Barta bounds for the 2pπ level of NeH¹⁰⁺ at R = 0.3

An electron in ℝ³ has H = −½Δ − 10/r_A − 1/r_B in atomic units, with A and B fixed 0.3 apart. With ξ = (r_A+r_B)/0.3 and η = (r_B−r_A)/0.3, 2pπ is ρe^(iφ)f(ξ)g(η), in cylindrical ρ and φ, where f has no node and g has no node. We enclose its energy E without any integral.

Bounds are rounded outwards (lower ones down, upper ones up). Gaps come from the printed bounds.

The atomic ψ = ρe^(iφ)exp(−5r_A) has Hψ/ψ = −25/2 − 1/r_B, which has no floor. With both cusps, ρe^(iφ)exp(−5r_A − (1/2)r_B) has Hψ/ψ = −101/8 − (5/2)cos θ, where AB subtends θ at the electron, so −121/8 ≤ E ≤ −81/8.

For E = −(200/9)p², 2r_Ar_B(H−E) acts on fg as the sum of
X = −(ξ²−1)∂² − 4ξ∂ + p²(ξ²−1) − 3.3ξ and Y = −(1−η²)∂² + 4η∂ + p²(1−η²) − 2.7η.
X's lowest eigenvalue α and Y's lowest β grow with p and cancel at 2pπ, so α + β ≥ 0 at some p proves E ≥ −(200/9)p². By Barta's inequality they lie within the ranges of Xf/f and Yg/g for positive trial functions.

From below, take p = 0.813, t = (ξ−1)/(ξ+1) in [0,1), and f = (ξ+1)^(0.03) e^(−0.813ξ)h(t). Then Xf/f has the term (1.626×2.03 − 3.3)ξ ≥ 0.00078, and the rest is −0.1088 − 0.0309t − [t(1−t)²h″ + (2 − 5.192t − 0.06t²)h′]/h. Put h = exp(∫v dt) with v = 0.01. That makes the rest
−0.1288 + 0.0209t + 0.0008t² − 0.0001t³,
which runs from −0.1288 at t = 0 to −0.1072 at 1. Adding the ξ term's 0.00078, α ≥ −0.128.
Put g = exp(∫v dη) with v = 0.68 + 0.04η. Then Yg/g = 0.6610 − 2.7η − 0.6610η² − (1−η²)(0.5024 + 0.0544η + 0.0016η²) + 4η(0.68 + 0.04η)
= 0.1586 − 0.0344η − 0.0002η² + 0.0544η³ + 0.0016η⁴,
whose turning and end values are 0.1400 at η = −1, 0.1691 at −0.46, 0.1481 at 0.46 and 0.1800 at 1. So β ≥ 0.140, α + β ≥ 0.012, and E ≥ −(200/9)(0.813)² ≥ −14.69. Here and below, coefficients are shown rounded, but each step and value uses the exact ones.

From above, take p = 0.8085, and f = (ξ+1)^(0.04) e^(−0.8085ξ)h(t). Then Xf/f has the term (1.617×2.04 − 3.3)ξ ≤ −0.00132, and the rest is −0.1447 − 0.0416t − [t(1−t)²h″ + (2 − 5.154t − 0.08t²)h′]/h. Put h = exp(∫v dt) with v = 0.008. That makes the rest
−0.1607 − 0.0004t + 0.0008t² − (6×10⁻⁵)t³,
whose turning and end values are −0.1607 at t = 0, −0.1607 at 0.29 and −0.1604 at 1. Adding the ξ term's −0.00132, α ≤ −0.161.
Put g = exp(∫v dη) with v = 0.686 + 0.028η. Then Yg/g = 0.6537 − 2.7η − 0.6537η² − (1−η²)(0.4986 + 0.0384η + 0.0008η²) + 4η(0.686 + 0.028η)
= 0.1551 + 0.0056η − 0.0439η² + 0.0384η³ + 0.0008η⁴,
whose turning and end values are 0.0680 at η = −1, 0.1553 at 0.07, 0.1508 at 0.68 and 0.1560 at 1. So β ≤ 0.156, α + β ≤ −0.005, and E ≤ −(200/9)(0.8085)² ≤ −14.526.

At p = 0.813, α's floor −0.128 becomes −0.139 without the coefficient 0.01. At p = 0.813, β's floor 0.140 becomes −2.54 without the coefficient 0.68 and −0.02 without the coefficient 0.04. Without (ξ+1)^(0.03), Xf/f would fall like −0.048ξ and give no bound.

Tuning p and the polynomials in the two exponents, of the listed degrees in t and η, gives these bounds on E. It starts from a fit to the finite-difference results below. The slack is how far the floors lie under α and β at the true p.
degrees | lower | upper | gap/(−E) | slack under α, β | time
0, 0 | −31.7 | −7.3 | 167% | 0.02, 3 | 2 ms
0, 1 | −15.13 | −14.41 | 4.9% | 0.02, 0.2 | 20 ms
1, 2 | −14.597 | −14.552 | 0.31% | 1×10⁻⁵, 0.009 | 50 ms
1, 3 | −14.5720 | −14.5672 | 0.033% | 1×10⁻⁵, 0.001 | 40 ms
2, 4 | −14.56894 | −14.56870 | 0.0016% | <10⁻⁶, 4×10⁻⁵ | 50 ms
3, 6 | −14.5688055 | −14.5688043 | 8.2×10⁻⁶% | <10⁻⁶, <10⁻⁶ | 70 ms

Finite differences, uncertified, give E ≈ −14.5688 and α = −β ≈ −0.1520. At degree 2, the best Yg/g touches its floor at −1.00 (weight 0.13) and 0.43 (weight 0.87), the weights being the Lagrange multipliers of the search for the highest floor. As a distribution these have ⟨η⟩ = 0.24 and ⟨η²⟩ = 0.29, against the true 0.26 and 0.24.